Delsarte–Yudin bounds for 10 particles on the sphere S³ with the flat-topped repulsion exp(−(r/1.5)⁴)

N = 10 classical particles lie on the unit sphere in ℝ⁴, and r is the chord between two. The energy E sums exp(−(r/1.5)⁴) over all 45 pairs, and E₀ is its minimum. Particles may coincide.

Bounds, including those on the energy's second difference in N, are rounded outwards (lower ones down, upper ones up). Gaps and the slack on the trial come from the printed bounds.

Write exp(−(r/1.5)⁴) as f(t), with t = x·y = 1 − r²/2. The zonal polynomials of S³ are P₁ = t, P₂ = (4t² − 1)/3, P₃ = 2t³ − t, P₄ = (16t⁴ − 12t² + 1)/5, P₅ = (16t⁵ − 16t³ + 3t)/3, … By the addition theorem, each structure factor S_k = 1 + (1/5) Σ_pairs P_k(t) is a sum of squares. For h = Σ c_k P_k,
E = 50 c₀ − 5 h(1) + Σ_pairs (f − h) + 5 Σ_(k≥1) c_k S_k,
so E₀ ≥ 50 c₀ − 5 h(1) if h ≤ f and c₁, c₂, … ≥ 0. Numerically f = 0.486 + 0.592 P₁ + 0.0710 P₂ − 0.119 P₃ − 0.0403 P₄ + 0.00594 P₅ + 0.00453 P₆ + … The negative P₃ term rules out h = f.

Linear programs find h, and interval arithmetic proves h ≤ f. The dual optimum (uncertified) gives a particle w partners at each contact point t, and its first negative S_k shows the least degree worth trying next.
degree | t (w) with w ≥ 0.01 | f(t) | lower bound | next S_k ≤ −0.002 (k ≤ 20) | seconds
1 | −0.261 (7.9), 1 (1.1) | 0.285, 1 | 16.63676 | – | 0.01

The best of 300 descents puts the particles on 5 sites, to within r = 0.02: 5 sites holding 2. Pairs of sites lie at t = −1/4 (×10). Its S_k start 0, 0, 3.8, 2.5, 0.63, 2.2. Its verified energy gives 16.63676 ≤ E₀ ≤ 16.63842. Random positions average 21.878, so the correlation energy (the amount that the upper bound saves) is 5.240. Relative to the correlation energy, the gap is 0.032% at degree 1.

A short certificate is exactly
h = 0.432734 + 0.56726 P₁,
with h ≤ f proved on 15 subintervals. It has h(1) = 0.999994 against f(1) = 1, so E₀ ≥ 16.63673. Its slack on the trial is 0.00169. From unrounded values, the S_k supply under 0.1% of that. The table shares out the rest, assigning the trial's pairs to the nearest local minimum of f − h.
t | P₁ | f | h | pairs | share of slack
−0.261 | −0.261 | 0.284679 | 0.284679 | 40 | 98.2%
1 | 1 | 1.000000 | 0.999994 | 5 | 1.8%

The same h gives E₀ ≥ 0.216367N² − 0.499997N for every N.
N | lower | trial's sites × occupancy | upper
8 | 9.8475 | 4×2 | 9.8908
9 | 13.0257 | 4×2 + 1×1 | 13.0844
10 | 16.63673 | 5×2 | 16.63842
11 | 20.680 | 1×3 + 4×2 | 20.798
12 | 25.1568 | 4×3 | 25.2543
With the best bounds for 10, this puts E₀(11) − 2E₀(10) + E₀(9) between 0.42 and 0.61.

Must particles come close? If all pairs have r ≥ r₀, h ≤ f is only needed there, and degree 20 gives E ≥ 16.63737 for r₀ = 0.02 and E ≥ 16.64055 for r₀ = 0.05. The last exceeds the upper bound, so every ground state has a pair with r < 0.05.